The octupole polarizability of a tenth-power sombrero well, in three dimensions

One particle moves in the 3D continuum with H = −½∇² + V and V = −21r⁴/2 + 9r¹⁰/2. The positive function ψ = exp(−r⁶/2) solves Hψ = Eψ with E = 0, and so is the ground state. For W = r³ P₃(cos θ), bound α = 2⟨Wψ|(H − E)⁻¹|Wψ⟩/⟨ψ|ψ⟩ from both sides, using only averages in ψ. Bounds are rounded outwards. Widths are taken from the printed bounds; other table entries, intermediate steps and diagnostics use unrounded values.

As an exception, percentages come from the printed numbers.

The density ψ² has ⟨r⁴⟩ ≈ 0.523410, ⟨r⁶⟩ ≈ 0.500000 and ⟨r⁸⟩ ≈ 0.530708. With u = rψ′/ψ, ⟨u²r⁴⟩ ≈ 11.9076, ⟨u²r⁶⟩ ≈ 16.8750 and ⟨u²r⁸⟩ ≈ 24.8106, and by parts ⟨2urᵏ⟩ = −(k + 3)⟨rᵏ⟩. The angular factor Y = P₃(cos θ) has mean square 1/7, and −r²∇²Y = 12Y.

For a trial response Fψ, the energy above E is ½⟨|∇F|²⟩, so Hylleraas's principle reads α ≥ ⟨4FW − |∇F|²⟩. With F = f(r)Y this is (1/7)⟨4fr³ − f′² − 12f²/r²⟩. The best multiple of r³ gives Kirkwood's α ≥ (1/7)×1.0000²/10.992 ≈ 0.01299. Adding r⁵ gives the matrix [10.9916, 13.5000; 13.5000, 19.6362] and source v = (1.00000, 1.06142), so f = 0.1580 r³ − 0.05459 r⁵ and α ≥ (1/7)×0.100084 ≈ 0.014297.

From above, take any flow J that carries the induced charge, −∇·(ψ²J) = 2ψ²W. Then ⟨4FW − |∇F|²⟩ = ⟨|J|² − |J − ∇F|²⟩, so α ≤ ⟨|J|²⟩ (Thomson's principle), with no need for a gap. For J = aY r̂ + br∇Y, any a(r) fixes 12b = 2r⁴ + ra′ + (2 + 2u)a, and α ≤ (1/7)⟨a² + 12b²⟩. A purely angular flow gives α ≤ (1/21)⟨r⁸⟩ ≈ 0.02528. For a = cr², the bound is (1/84)[2.12283 − 2×5.00000c + Bc²], with B = 4×11.9076 − 28×0.523410 ≈ 32.975. At c ≈ 0.1516 it is α ≤ 0.01625. Two terms have B = [32.9748, 40.5000; 40.5000, 54.6629] and the source 5v, so a = 0.3598 r² − 0.1695 r⁴ and α ≤ 0.014564.

With n terms on each side (powers 3, 5, 7, 9, … in f, and one lower in a):
n | ms | α ≥ | α ≤ | width/α
1 | 0.8 | 0.0129 | 0.0163 | 24%
2 | 1 | 0.01429 | 0.01457 | 1.9%
3 | 3 | 0.014362 | 0.014376 | 0.097%
4 | 5 | 0.01436383 | 0.01436404 | 0.0015%
6 | 18 | 0.014363843 | 0.014363860 | 0.00012%
8 | 24 | 0.01436384563 | 0.01436384575 | 8.4×10⁻⁷%

Before rounding, the width is exactly ⟨|J − ∇F|²⟩. The flow accounts for 57% of it at n = 1 and 74% at n = 2. Kirkwood's value, 0.0129969, is 9.5% too low. Read backwards with the last row, Unsöld's α ≤ 2⟨W²⟩/Δ limits the gap Δ from E to this channel's spectrum to at most 9.946.